Stability against breakup of a biexciton with hole masses 2 and 1 and electron masses 2 and 1 in a plane

Four point charges move in a continuous plane, with H = Σ pᵢ²/2mᵢ + Σᵢ<ⱼ qᵢqⱼ/rᵢⱼ and ħ = 1. Particles 1 to 4 have charges +1, −1, +1, −1 and masses 2, 2, 1, 1. E is the bottom of the spectrum, at zero total momentum. Labels such as 12 name groups of particles. Is there a bound state, and by how much?

All bounds are rounded outwards (lower ones down, upper ones up), with T and the required −V rounded up. Percentages come from the printed numbers and, except the first trial function's, are rounded down.

By the HVZ theorem the continuum starts at the lowest breakup into two fragments. A trial energy proves binding only against lower bounds on those. A fragment with no attraction counts as 0, and a pair with attraction −g/r and ν = 1/mᵢ + 1/mⱼ has −2g²/ν. Triples are bounded below by a verified local energy (Barta) or by their pairs. Upper bounds come from Gaussians or from their own breakups. Rounded outwards:
12: g = 1, ν = 1, energy −2
14, 23: g = 1, ν = 1.5, energy [−1.3334, −1.3333]
34: g = 1, ν = 2, energy −1
123, 124: [−2.0249, −2.0160], at least 0.80% below its pair 12
134, 234: [−1.3772, −1.3697], at least 2.7% below its pair 14

The breakups, up to symmetry, are:
fragments | their charges | energy
12 + 34 | 0, 0 | −3
14 + 23 | 0, 0 | [−2.6668, −2.6666]
123 + 4 | +1, −1 | [−2.0249, −2.0160]
134 + 2 | +1, −1 | [−1.3772, −1.3697]
13 + 24 | +2, −2 | 0
The lowest is 12 + 34.

A first trial function is exp(−Σ aᵢⱼrᵢⱼ²), with a₁₂ = 1.6, a₁₄ = a₂₃ = 0.0047, a₃₄ = 0.39 and the rest zero. Its kinetic energy is Σaν ≈ (1.6 × 1 + 2 × 0.0047 × 1.5 + 0.39 × 2) ≈ 2.39. Each ⟨1/r⟩ is √(2π/Ω), where Ω is the pair's resistance in a network of conductances aᵢⱼ: Ω₁₂ = 0.6241, Ω₁₃ = Ω₂₄ = 107.2, Ω₁₄ = Ω₂₃ = 107.2, Ω₃₄ = 2.549. The potential energy is −3.173 + 2 × 0.2421 − 2 × 0.2421 − 1.570 ≈ −4.74. The total, about −2.35, is 22% short of −3.0000.

Sums of such Gaussians, symmetrized and with every aᵢⱼ locally optimized as a random search adds terms, under a growing cap on their widths, give in ball arithmetic the upper bounds U. Margins are relative, and rounded down.
Gaussians | U | margin below −3.0000 | seconds
1 | −2.28 | −24.0% | 0.08
3 | −2.62 | −12.7% | 0.2
8 | −3.03 | 1.00% | 0.4
20 | −3.1163 | 3.87% | 1.1
60 | −3.1381 | 4.60% | 3.0
200 | −3.1400 | 4.66% | 9.7
With one Gaussian, this search didn't improve on the function above.

U first passes −3.0000 with eight Gaussians. The system is bound, by at least 0.140. A separate splitting of H into triples gives E ≥ −3.737, so the binding energy is at most 0.737.

In the last trial state (⟨1/r⟩ is rounded so as to raise the energy, and ⟨r⟩ is uncertified):
pairs | qᵢqⱼ | ⟨1/r⟩ | ⟨r⟩ | ⟨r⟩ of the pair alone
12 | −1 | 3.3939 | 0.639 | 0.500
13, 24 | +1 | 1.1284 | 1.43 | –
14, 23 | −1 | 1.6588 | 1.30 | 0.750
34 | −1 | 1.8250 | 1.07 | 1.00
Its potential energy is thus V ≤ −6.2797, and its kinetic energy is found to be T ≤ 1.7837/m₁ + 1.7837/m₂ + 0.67818/m₃ + 0.67818/m₄. For other masses the same state, best dilated, gives E ≤ −V²/(4T). That proves binding if it's below each breakup whose fragments don't have opposite charges, since a 1/r tail binds any that do. For example:
change | T | E ≤ | those breakups ≥ | verdict
m₁ × 0.5 | 4.0320 | −2.445 | −2.334 (12 + 34) | bound
m₁ × 0.9 | 3.2392 | −3.043 | −2.895 (12 + 34) | bound
m₁ × 1.1 | 3.0590 | −3.222 | −3.096 (12 + 34) | bound
m₁ × 2 | 2.6942 | −3.659 | −3.667 (12 + 34) | undecided
m₃ × 0.5 | 3.8183 | −2.581 | −2.667 (12 + 34) | undecided
m₃ × 0.9 | 3.2155 | −3.065 | −2.948 (12 + 34) | bound
m₃ × 1.1 | 3.0785 | −3.202 | −3.048 (12 + 34) | bound
m₃ × 2 | 2.8010 | −3.519 | −3.334 (12 + 34) | bound
At the original masses it's enough that −V ≥ 6.1386 > √(4 × 3.1401 × 3.0000). The repulsions add up to at most 2.257 and can only raise thresholds, so they could all be 6.2% stronger.